Two strictly correlated electrons in a dome-shaped dot with a Gaussian core

In the continuous plane, two electrons have a density ρ that is the sum of a part ∝ exp(−r²), holding 1.5, and a part ∝ (1 − r²/16)^(3/2) for r < 4, holding 0.5. Pairs at distance d repel with w = 1/d − 1/√(d² + 4). V is the least mean repulsion of any plan, a joint distribution of the two positions with density ρ.

Bounds on the repulsion are rounded outwards (lower ones down, upper ones up). Gaps come from the printed numbers.

The distance is at most r₁ + r₂, with equality on opposite sides of the centre. Its mean is therefore at most ∫rρ ≈ 1.5·0.8862 + 0.5·1.963 ≈ 2.311, and as w is falling and convex, V ≥ w(∫rρ) ≥ 0.105. Convexity also makes it best to match small radii with large ones, since swapping partners brings two distances closer together whenever one pair has both larger radii. With N(r) the mean number within r, the optimal plan has N(r₁) = t and N(r₂) = 2 − t, for t uniform in (0, 1). The two radii meet at r = 0.982.

To bound its energy, cut t into K equal slices. Since w is convex, a pair's mean repulsion in a slice is at least w at its mean distance (Jensen), and at most the chord of w there, drawn across all distances that the positions' ranges allow (w at the least, if they are unbounded). For K = 5, with the chords from unrounded radii:
t | inner radius | outer radius | mean distance | repulsion ≥ | ≤
0 to 0.2 | 0 to 0.368 | 2.26 to ∞ | 0.24185 + 2.8236 | 0.0530 | 0.1110
0.2 to 0.4 | 0.368 to 0.539 | 1.67 to 2.26 | 0.4563 + 1.931 | 0.0977 | 0.1065
0.4 to 0.6 | 0.539 to 0.687 | 1.36 to 1.67 | 0.6135 + 1.507 | 0.1285 | 0.1335
0.6 to 0.8 | 0.687 to 0.831 | 1.15 to 1.36 | 0.7586 + 1.254 | 0.1444 | 0.1481
0.8 to 1 | 0.831 to 0.982 | 0.982 to 1.15 | 0.9053 + 1.065 | 0.1513 | 0.1545

Averaging over the slices, with the last upper bound standing for V in gap/V:
K | V ≥ | V ≤ | gap/V | time
1 | 0.105 | 0.570 | 402% | <0.01 s
2 | 0.111 | 0.217 | 92% | <0.01 s
5 | 0.11498 | 0.13072 | 14% | <0.01 s
20 | 0.11563 | 0.11670 | 0.92% | 0.04 s
100 | 0.115681 | 0.115745 | 0.055% | 0.1 s
500 | 0.1156837 | 0.1156885 | 0.0041% | 0.8 s

The dual certificate is the Kantorovich potential u, with u′(r) = w′(r + f), where f is the partner's radius, and u(∞) = 0. Then u(r₁) + u(r₂) − w(d) is greatest on the plan, where it equals 0.351, so V = ∫ρu − 0.351. Uncertified values:
r | N(r) | f | w(r + f) | u(r) | u(f)
0.08 | 0.010 | 3.56 | 0.034 | 0.350 | 0.036
0.18 | 0.050 | 3.10 | 0.045 | 0.347 | 0.049
0.32 | 0.154 | 2.47 | 0.067 | 0.340 | 0.078
0.46 | 0.302 | 1.906 | 0.100 | 0.329 | 0.122
0.58 | 0.454 | 1.574 | 0.124 | 0.315 | 0.160
0.69 | 0.605 | 1.36 | 0.139 | 0.300 | 0.190
0.79 | 0.744 | 1.207 | 0.147 | 0.284 | 0.214
0.9 | 0.894 | 1.069 | 0.152 | 0.266 | 0.237
1 | 1.023 | 0.964 | 0.152 | 0.249 | 0.255
1.3 | 1.345 | 0.726 | 0.142 | 0.199 | 0.294
1.7 | 1.613 | 0.529 | 0.115 | 0.144 | 0.322
2.5 | 1.852 | 0.313 | 0.066 | 0.076 | 0.341